Sums of squares for a spin-½ chain of period two with XIZ, XX and YY terms

Each cell n ∈ ℤ has two spins ½, with Pauli matrices (Xₙ, Yₙ, Zₙ) and (X′ₙ, Y′ₙ, Z′ₙ), and

H = Σₙ [−XₙZₙ₊₁ − 0.75 X′ₙXₙ₊₁ − 0.5 (Y′ₙYₙ₊₁ + XₙX′ₙ)].

Bound the ground-state energy per cell, e, by writing H as a constant plus squares.

Bounds are rounded outwards (lower ones down, upper ones up), but values after ≈ are rounded to the nearest. Gaps come from the printed numbers.

Term by term, e ≥ −2.75. Anticommuting terms do better: (−X₁Z₂ − 0.75X′₁X₂)² = 1.5625 and (−0.5Y′₁Y₂ − 0.5X₁X′₁)² = 0.5, so e ≥ −1.25 − √0.5 ≥ −1.958.

A square A†A has a nonnegative mean, and a Pauli string's lies in [−1, 1]. Write ≃ for equality once summed over translates.
A = 8 − X₁Z′₁ − 6X′₁X₂ − Y′₁Y₂ − 5X₁Z₂ has A†A = 127 − 16X₁Z′₁ − 96X′₁X₂ − 16Y′₁Y₂ − 2Z′₁Z₂ − 80X₁Z₂.
B = 7 − 3Y′₁Y₂ − 4X₂X′₂ + X₂Z′₂ − 3X₁Z₂ has B†B = 84 − 42Y′₁Y₂ − 56X₂X′₂ + 14X₂Z′₂ − 42X₁Z₂ ≃ 84 − 56X₁X′₁ + 14X₁Z′₁ − 42Y′₁Y₂ − 42X₁Z₂.
The summand of H is then ≃ (1/128) A†A + (1/112) B†B − 223/128 + (1/64) Z′₁Z₂, so e ≥ −223/128 − 1/64 = −225/128 ≈ −1.7578.

Matrix-product states of bond dimension χ give e ≤ −1.645 (χ = 2) and −1.650 (χ = 4 to 32). From its unrounded means, the best has ⟨A†A⟩ = 4.9 and ⟨B†B⟩ = 6.8. With their weights these contribute 0.038 + 0.061 = 0.099 to its excess of about 0.108 over −225/128, and the leftover strings the rest. The best product state found has −1.518, which puts the correlation energy at about 0.132. Gaps to −1.650 below are fractions of that.

A semidefinite program finds the best squares built from all strings, of limited length, in a window of sites (ordered 1, 1′, 2, …), with leftover terms of H bounded by their size:

most factors | most sites spanned | window | strings | e ≥ | gap | time
1 | 1 | 4 | 13 | −2.474 | 624% | 0.01 s
1 | 1 | 12 | 37 | −2.474 | 624% | 0.02 s
2 | 2 | 4 | 40 | −1.739 | 67% | 0.02 s
2 | 2 | 10 | 112 | −1.708 | 44% | 0.2 s
2 | 3 | 6 | 100 | −1.683 | 25% | 0.1 s
3 | 3 | 4 | 112 | −1.739 | 67% | 0.05 s
3 | 3 | 6 | 208 | −1.672 | 17% | 0.6 s
2 | 3 | 10 | 184 | −1.674 | 18% | 2 s
3 | 4 | 6 | 397 | −1.672 | 17% | 3 s

So −1.672 ≤ e ≤ −1.650. The lower bound comes from the row (3, 4, 6), by a separate certificate that is not printed. The row (2, 3, 6) falls from −1.683 to −1.688 when the squares may not use Xₙ anywhere, −1.688 without X′ₙ, −1.686 without Zₙ, −1.685 without XₙX′ₙ, −1.685 without XₙXₙ₊₁, −1.684 without Yₙ, −1.684 without X′ₙXₙ₊₁ and −1.684 without the identity. Other strings, which it uses no more than these, were not tested.

uncertified mean | best row's optimum | trial state
XₙZₙ₊₁ | 0.426 | 0.438
X′ₙXₙ₊₁ | 0.879 | 0.870
Y′ₙYₙ₊₁ | 0.513 | 0.447
XₙX′ₙ | 0.660 | 0.672
XₙZ′ₙ | −0.193 | −0.171
Z′ₙZₙ₊₁ | −0.533 | −0.466